Pairing of 10 active neutrons in the orbits above ²⁰⁸Pb: quasi-spin bounds

Above a frozen core, the model keeps four levels (g9/2, i11/2, j15/2, d5/2) at ε = 0, 0.8, 1.4, 1.6 MeV, with room for Ω = 5, 6, 8, 3 time-reversed pairs. All 10 neutrons are paired (seniority 0). With p_j pairs in level j, and S₊ = Σ S_j₊ creating a pair in any state,
H = 1.6 p₂ + 2.8 p₃ + 3.2 p₄ − G S₊S₋, G = 0.04 MeV.
Bound the lowest energy E in this sector.

Bounds are rounded outwards (lower ones down, upper ones up), and the terms that go into them to the safe side. Gaps come from the printed numbers, unless stated otherwise.

The levels are quasi-spins 5/2, 3, 4, 3/2, with S_j₊S_j₋ = p_j(Ω_j − p_j + 1). The Fermi sea p = (5, 0, 0, 0) gives E ≤ 0 − 0.04·(5·1) = −0.2. The total quasi-spin is ≤ 11, so its Casimir gives S₊S₋ ≤ 5·18 = 90 and E ≥ 0 − 0.04·90 = −3.6. The state φ that attains 90 fills each level to 5/22, and has energy (5/22)·41.6 − 3.6 ≤ 5.8546.

Barta. No off-diagonal element of H is positive, so E is at least the least local energy Hψ/ψ of any ψ > 0. With the amplitude Π x_j^p_j on each placement of the 5 pairs, Hψ/ψ = Σ 2ε_j p_j − G[5 + (Σ p_j/x_j)(Σ (Ω_j − p_j) x_j)]. For x = 1, 0.146, 0.0888, 0.0785, the five lowest of the 52 fillings p and the highest are
(0, 0, 2, 3): 15.2 − 0.04·(5 + 60.73909·6.4088) ≥ −0.5706
(0, 0, 3, 2): 14.8 − 0.04·(5 + 59.2615·6.3985) ≥ −0.5674
(0, 0, 4, 1): 14.4 − 0.04·(5 + 57.7839·6.3882) ≥ −0.5655
(0, 0, 5, 0): 14 − 0.04·(5 + 56.30631·6.3779) ≥ −0.5647
(5, 0, 0, 0): 0 − 0.04·(5 + 5·1.8219) ≥ −0.5644
(3, 0, 0, 2): 6.4 − 0.04·(5 + 28.47771·3.6649) ≥ 2.0252
So E ≥ −0.5706.

Two-level pieces. Write H as a sum of three pieces, each with one step of the spectrum and a share of G, so that E is at least the sum of their minima. With q pairs above level k, a piece is tridiagonal in q, for two quasi-spins that Perron–Frobenius makes maximal.
k | piece | quasi-spins | q | lowest ≥
1 | 1.6 q − 0.03992 S₊S₋ | 5/2, 17/2 | 0 to 5 | −0.38114
2 | 1.2 q − 0.00004 S₊S₋ | 11/2, 11/2 | 0 to 5 | −0.00141
3 | 0.4 q − 0.00004 S₊S₋ | 19/2, 3/2 | 0 to 3 | −0.00301
Piece 1 has diagonal (−0.1996, 0.602, 1.56328, 2.68424, 3.96488, 5.4052) and off-diagonal −0.03992·(√85, 16, √405, √448, √325). Shifted by 0.38114, its pivots are 0.182, 0.237, 0.223, 0.171, 0.164, 2.6 > 0.
Piece 2 has diagonal (−0.0014, 1.19828, 2.39812, 3.59812, 4.79828, 5.9986) and off-diagonal −0.00004·(√385, √640, 27, √640, √385). Shifted by 0.00141, its pivots are 1.00×10⁻⁵, 1.14, 2.40, 3.60, 4.80, 6.0 > 0.
Piece 3 has diagonal (−0.003, 0.39732, 0.7978, 1.19844) and off-diagonal −0.00004·(15, 16, √153). Shifted by 0.00301, its pivots are 1.00×10⁻⁵, 0.364, 0.801, 1.2 > 0.
Summing all three, E ≥ −0.3856.

Pair vibrations (RPA). Close the lowest level, with five pairs and energy 0. Let b = S_j₋/√Ω_j above and S_j₊/√Ω_j below. Then b†b is at most the number of excitations and [b, b†] ≤ 1, so Bogoliubov's sum of squares for true bosons, if stable, still bounds H from below. The modes solve
5/z + 6/(1.6 − z) + 8/(2.8 − z) + 3/(3.2 − z) = 1/0.04.
At z = 0.31067 the left side is at most 16.09425 + 4.65358 + 3.21372 + 1.03831 < 1/0.04, so this chemical potential is stable, and the root below that is ≤ 0.31067. Its shift from the closed level gives the zero-point energy, so E ≥ 0 − (0.31067 − 0) ≥ −0.3107.

Cauchy–Schwarz. With weights w = 0.66923, 0.16893, 0.12211, 0.03973 of sum 1, S₊S₋ ≤ Σ S_j₊S_j₋/w_j, so H ≥ Σ f_j(p_j) with convex f_j:
f₁ = −(0.04/0.66923) p(6 − p), increments −0.2989, −0.1793, −0.0598, 0.0598, 0.1793
f₂ = 1.6 p − (0.04/0.16893) p(7 − p), increments 0.1793, 0.6529, 1.1264, 1.6000, 2.0736, 2.5471
f₃ = 2.8 p − (0.04/0.12211) p(9 − p), increments 0.1794, 0.8346, 1.4897, 2.1449, 2.8000, 3.4551, 4.1103, 4.7654
f₄ = 3.2 p − (0.04/0.03973) p(4 − p), increments 0.1796, 2.1932, 4.2068
The 5 smallest increments end at 0.1793 (next: 0.1793) and give p = (4, 1, 0, 0), so E ≥ −0.47817 + 0.17929 + 0 + 0 ≥ −0.29888.

The projected BCS state (S₁₊ + 0.041 S₂₊ + 0.023 S₃₊ + 0.02 S₄₊)⁵|0⟩/5! has a squared norm of about 1.08, the t⁵ coefficient of (1 + t)⁵ (1 + 0.001681 t)⁶ (1 + 0.000529 t)⁸ (1 + 0.0004 t)³. It has ⟨p⟩ ≈ 4.93, 0.0481, 0.0202, 0.00573 and, from unrounded values, Σ 2ε_j⟨p_j⟩ ≤ 0.151809 and ⟨S₊S₋⟩ ≥ 11.170092, so E ≤ 0.151809 − 0.04·11.170092 ≤ −0.29499. Barta's least and greatest local energies Hψ/ψ for a converged ψ > 0 (52 components, 10 ms) give −0.29706 ≤ E ≤ −0.29705, with ⟨p⟩ ≈ 4.92, 0.0513, 0.0208, 0.00589. That upper bound is a gain of 0.09705 MeV on the sea, of which this projected state misses 2.1%.

The column G = 0.04 gives the gap from each lower bound above to −0.29705, as a share of that gain. The other two use their own gains, and retuned, unrounded bounds.
method | G = 0.01 | G = 0.04 | G = 0.16 | time
Casimir | 20383% | 3403% | 132% | <1 ms
Barta | 378% | 282% | 8.8% | 30 ms
two-level pieces | 50% | 91% | 9.9% | 40 ms
bosons | 1.2% | 14% | 62% | 60 ms
Cauchy–Schwarz | 0.030% | 1.9% | 28% | 50 ms